Is there a gap in a chain of 4 species with biased exchange?

Each site of an infinite chain has the states |0⟩, |1⟩, |2⟩, |3⟩, and H = Σhᵢ, where hᵢ acts on 2 consecutive sites as P₁ + P₂ + P₃ + P₄ + P₅ + P₆, with orthogonal projectors on
P₁: |01⟩ − 4|10⟩
P₂: |02⟩ − 2|20⟩
P₃: |03⟩ − 2|30⟩
P₄: |12⟩ − 4|21⟩
P₅: |13⟩ − 4|31⟩
P₆: |23⟩ − 2|32⟩
Bound Δ, the infimum of the positive spectrum over all finite defects and domain walls between zero-energy states.

All bounds are rounded outwards (lower ones down, upper ones up). The percentage after “at least” comes from the printed bounds, and is rounded down.

The moves conserve the counts N(1), N(2) and N(3). Up to period 3, the repeating patterns on which no term acts are 0, 1, 2 and 3.

Upper bounds. H maps a finite defect in such patterns only to other shapes and positions of it, and any positive level among these is at least Δ (z is the Bloch phase per step, tried at ±1). A search of hundreds of defects for low levels gave these examples:
- …000 1 000… only hops, in steps of 1. On it 17H = 17 − 4z − 4z⁻¹. At z = 1 this is 9/17.
- …000 2 000… only hops, in steps of 1. On it 5H = 5 − 2z − 2z⁻¹. At z = 1 this is 1/5.

On 3 sites, h₁+h₂ splits the strings on which it acts into connected classes:
001 010 100 (and 5 more with this spectrum): [[1,−4,0], [−4,17,−4], [0,−4,16]]/17, eigenvalues 0, 13/17, 21/17
002 020 200 (and 5 more with this spectrum): [[1,−2,0], [−2,5,−2], [0,−2,4]]/5, eigenvalues 0, 3/5, 7/5
012 021 102 120 201 210 (and 1 more with this spectrum): [[10,−20,−20,0,0,0], [−20,97,0,0,−34,0], [−20,0,97,−34,0,0], [0,0,−34,73,0,−20], [0,−34,0,0,73,−20], [0,0,0,−20,−20,160]]/85, characteristic polynomial x(x − 2)(289x² − 578x + 237)², eigenvalues 0, (17 − 2√13)/17 (×2), (17 + 2√13)/17 (×2), 2
023 032 203 230 302 320: [[2,−2,−2,0,0,0], [−2,5,0,0,−2,0], [−2,0,5,−2,0,0], [0,0,−2,5,0,−2], [0,−2,0,0,5,−2], [0,0,0,−2,−2,8]]/5, eigenvalues 0, 3/5 (×2), 7/5 (×2), 2
123 132 213 231 312 321: [[22,−34,−20,0,0,0], [−34,73,0,0,−20,0], [−20,0,85,−20,0,0], [0,0,−20,97,0,−34], [0,−20,0,0,85,−20], [0,0,0,−34,−20,148]]/85, eigenvalues 0, 13/17 (×2), 21/17 (×2), 2

Lower bounds. Let εₘ be the least nonzero level of m consecutive terms with open ends. Terms more than 1 apart commute, so their products are ≥ 0, and ‖h‖ ≤ 1. Squaring the block and adding its translates, as Knabe did, then gives Δ ≥ (mεₘ − 1)/(m − 1). Gosset and Mozgunov's weights j(m + 1 − j) on the terms give (35/32)(ε₅ − 1/7) at m = 5. A semidefinite program also finds a γ for which H² − γH splits into positive m-term pieces and positive distant products, so Δ ≥ γ.
m | largest matrix | εₘ ≥ | in the class of | Knabe | Gosset–Mozgunov | unknowns in the program | γ | seconds
2 | 6 | 0.5758 | 012 | 0.1516 | 0.1516 | 6 | 0.199999 | 0.04
3 | 24 | 0.4159 | 0012 | 0.123 | 0.160 | – | not run | 0.01
4 | 60 | 0.3404 | 00012 | 0.120 | 0.167 | – | not run | 0.04
5 | 180 | 0.2988 | 000012 | 0.1235 | 0.170 | – | not run | 0.2

A short certificate, checked exactly, is M = {h₁,h₂} + ΣᵢΣ_P aᵢ(P) Pᵢ ≥ 0, where h = ΣP:
projector | a₁, a₂ | 1 − Σa
P₁ | 1/2, 3/10 | 1/5
P₂, P₃, P₆ | 2/5, 2/5 | 1/5
P₄, P₅ | 1/3, 7/15 | 1/5
The anticommutators have total weight 1 at distance 1, as in H², and farther terms commute and have products ≥ 0. So the translates of M add up to at most H² − (1/5)H, and Δ ≥ 1/5. On each class of connected states on which a term acts, M is
001 010 100 (and 1 more with this spectrum): [[51,−244,160], [−244,1221,−980], [160,−980,1360]]/2890, eigenvalues 0, 0.112, 0.799
002 020 200 (and 5 more with this spectrum): [[2,−6,4], [−6,18,−12], [4,−12,8]]/25, eigenvalues 0 (×2), 28/25
012 021 102 120 201 210 (and 1 more with this spectrum): eigenvalues 0, 0.00237, 0.0105, 1.22, 1.24, …
023 032 203 230 302 320: [[6,−8,−8,4,4,0], [−8,18,4,0,−14,4], [−8,4,18,−14,0,4], [4,0,−14,18,4,−20], [4,−14,0,4,18,−20], [0,4,4,−20,−20,48]]/25, eigenvalues 0 (×3), 28/25 (×2), 14/5
112 121 211 (and 3 more with this spectrum): [[119,−536,240], [−536,2469,−1300], [240,−1300,1360]]/4335, eigenvalues 0, 0.120, 0.791
123 132 213 231 312 321: eigenvalues 0, 0.101, 0.120, 0.748, 0.791, …

The certificate meets the last defect's level, so Δ = 1/5 exactly. The level ε₅ exceeds Δ by at least 49%.